Moment hierarchy for the mixed-spin (1, 1/2) Heisenberg model on a bond-depleted body-centred cubic lattice, J = (−1, 1, 1)

Spins 1 (A sites) and 1/2 (B and C sites) sit on an infinite body-centred cubic lattice with 1/4 of its bonds removed. Its 3D cell has four sites (A, B1, B2, C), and B1(0,−1,0) is B1 shifted by (0,−1,0) cells. Each cell's twelve bonds form three symmetry classes:
class 1, J₁ = −1: A–B1, A–B1(0,−1,0), A–B2, A–B2(0,−1,0) (making one-dimensional strands)
class 2, J₂ = 1: A–B1(1,0,0), A–B1(1,−1,0), A–B2(−1,0,0), A–B2(−1,−1,0) (making one-dimensional strands)
class 3, J₃ = 1: B1–C, B1–C(0,−1,0), B2–C(0,0,−1), B2–C(0,−1,−1) (making one-dimensional strands)
H = Σ J Sᵢ·Sⱼ counts each bond once, with ħ = 1. Bound the ground-state energy per site, e.

Bounds and proved ranges are rounded outwards (lower ends down, upper ends up). Gaps and percentages come from the printed numbers.

Let c₁, c₂, c₃ be the means of ⟨S·S⟩ over each class. Then e = −c₁ + c₂ + c₃. Adding angular momenta shows −c₁ ≥ −1/2 on a bond and 2c₂ + 2c₃ ≥ −2 on a four-arm star (B1, C, C(0,−1,0), A(−1,0,0), A(−1,1,0)). Multiplying by 1 and 0.5 and summing gives e ≥ −1.5000.

Any state bounds e from above. These repeat a unit along the given cell vectors, perhaps with commuting or disjoint gates on top, so that interval arithmetic can evaluate them on the infinite lattice.
optimized unit | repeated by | e ≤
eight unentangled spins | (2,0,0) (0,1,0) (0,0,1) | −1.25 + 10⁻⁶
eight spins with 24 commuting gates exp(−iθSᶻSᶻ), one a bond, in local axes | (2,0,0) (0,1,0) (0,0,1) | −1.3495
two 8-site clusters | (2,0,0) (0,2,0) (0,1,−1) | −1.3179
two 8-site clusters joined by four 4-site gates | (2,0,0) (0,2,0) (0,0,1) | −1.3540

The matrix ⟨P†Q⟩ over any list of operators is positive semidefinite in every state. A ground state averaged over symmetries keeps its energy, so entries can be equated under translations and 4 point operations, and many vanish or coincide by spin symmetries and time reversal. Optimizing over the remaining entries, or moments, is a semidefinite program, whose dual certificate is verified in interval arithmetic. Lists are centred on A, B1 and C, with 1 included, and reach is the sum of an operator's sites' distances from the centre, in bonds. For example, with A, B1, B1(1,0,0) as sites 0 to 2, the matrix's real part, summed over components, includes
P \ Q | S₀ | S₁ | S₂ | iS₀×S₁ | iS₀×S₂
S₀ | 2 | c₁ | c₂ | −c₁ | −c₂
S₁ | c₁ | 3/4 | ⟨S₁·S₂⟩ | c₁ | 0
S₂ | c₂ | ⟨S₁·S₂⟩ | 3/4 | 0 | c₂
iS₀×S₁ | −c₁ | c₁ | 0 | 1 − (1/2)c₁ | 2⟨S₁·S₂⟩ − Re⟨(S₀·S₁)(S₀·S₂)⟩
iS₀×S₂ | −c₂ | 0 | c₂ | 2⟨S₁·S₂⟩ − Re⟨(S₀·S₁)(S₀·S₂)⟩ | 1 − (1/2)c₂

rung | operators added (how many at each centre) | moments | e ≥ | relative gap to −1.3540 | uncertified c₁, c₂, c₃ | seconds
1 | Sᵢ to reach 1 (9+7+5) | 22 | −3.1995 | 136% | 1.22, −1.22, −0.75 | <0.1
2 | Sᵢ to reach 2 (29+27+19) | 108 | −3.1995 | 136% | 1.22, −1.22, −0.75 | <0.1
3 | Sᵢ·Sⱼ on bonds to reach 1 (8+6+4) | 118 | −1.6779 | 24% | 0.50, −0.69, −0.49 | <0.1
4 | Sᵢ×Sⱼ on bonds to reach 1 (8+6+4) | 118 | −1.4783 | 9.2% | 0.48, −0.66, −0.34 | <0.1
5 | rank-2 SᵢSⱼ on bonds to reach 1 (8+6+4) | 118 | −1.4783 | 9.2% | 0.48, −0.66, −0.34 | <0.1
6 | products of spins two steps apart to reach 2 (144+105+60) | 1105 | −1.4143 | 4.5% | 0.47, −0.62, −0.33 | 1
7 | three-spin products to reach 2 (112+60+24) | 1219 | −1.4116 | 4.3% | 0.46, −0.62, −0.33 | 2
8 | Sᵢ·Sⱼ on bonds to reach 3 (48+40+24); Sᵢ×Sⱼ on bonds to reach 3 (48+40+24) | 3529 | −1.4045 | 3.7% | 0.47, −0.61, −0.32 | 18
Rank 2 is the symmetric traceless part of the tensor product, and pairs two steps apart get all three products. Three-spin products live on connected triples, as Sᵢ(Sⱼ·Sₖ) and Sᵢ·(Sⱼ×Sₖ). The levels of a three-arm star require c₂ + 2c₃ ≥ −1.5, but rungs 1, 2 and 3 have −2.72, −2.72 and −1.67. Rung 4 has −1.34.

Starting from rung 7's −1.4116, each group of operators is either dropped or extended by one shell, and the extensions' gains were used to choose rung 8:
operators | e ≥ if dropped | next reach (how many) | moments | e ≥ if extended
Sᵢ | −1.4266 | not run | – | –
Sᵢ·Sⱼ on bonds | −1.4141 | 3 (48+40+24) | 2047 | −1.4109
Sᵢ×Sⱼ on bonds | −1.4170 | 3 (48+40+24) | 2817 | −1.4046
rank-2 SᵢSⱼ on bonds | −1.4116 | not run | – | –
products of spins two steps apart | −1.4520 | not run | – | –
three-spin products | −1.4143 | not run | – | –
Dropping products of spins two steps apart costs most, 0.0404 or 70% of that rung's gap. Of the extensions that were run, that of Sᵢ×Sⱼ on bonds gains most, 0.007 or 12% of that rung's gap. Adding Sᵢ·Sⱼ on bonds gained 1.5216 at first, but only 0.0025 of that is lost by dropping them now.

Rung 8 raises the −1.5000 worked out above to −1.4045, with a separate certificate that isn't printed. So −1.4045 ≤ e ≤ −1.3540, which is 0.1040 to 0.1545 below the unentangled state's −1.25. Quantum Monte Carlo on 1024 sites at temperature 1/20 gives an uncertified −1.3679 ± 0.0002, 72% of the way from the lower bound to the upper. Minimizing and maximizing a mean under rung 7 and e ≤ −1.3540 bounds it too.
symmetry-averaged mean | rung 8, uncertified | best trial state | proved range
c₁ | 0.467 | 0.455 | ≥ 0.369
c₂ | −0.614 | −0.590 | −0.683 to −0.528
c₃ | −0.323 | −0.309 | −0.367 to −0.232
S·S on A–A(1,0,0) (2 steps) | −1.069 | not run | −1.346 to −0.569
S·S on A–A(0,1,0) (2 steps) | 0.977 | not run | ≥ 0.633
S·S on A–B1(−1,0,0) (3 steps) | −0.493 | not run | −0.696 to −0.029
S·S on A–B1(0,1,0) (3 steps) | 0.481 | not run | not run
S·S on A–C(−1,−1,0) (4 steps) | 0.532 | not run | not run

At other values of J₃, rung 7 and a state with commuting gates, its repeating unit and angles chosen afresh for each row, give these bounds, beside the rung's uncertified means:
J₃ | e ≥ | e ≤ | relative gap | c₁ | c₂ | c₃ | S·S on A–A(1,0,0)
0.25 | −1.1821 | −1.1326 | 4.4% | 0.47 | −0.65 | −0.26 | −1.02
0.5 | −1.2530 | −1.2015 | 4.3% | 0.47 | −0.64 | −0.30 | −1.03
0.75 | −1.3307 | −1.2742 | 4.4% | 0.47 | −0.63 | −0.32 | −1.05
1.25 | −1.4944 | −1.4268 | 4.7% | 0.46 | −0.62 | −0.33 | −1.09
1.5 | −1.5785 | −1.5055 | 4.8% | 0.46 | −0.61 | −0.34 | −1.10
2 | −1.7500 | −1.6661 | 5.0% | 0.45 | −0.60 | −0.35 | −1.12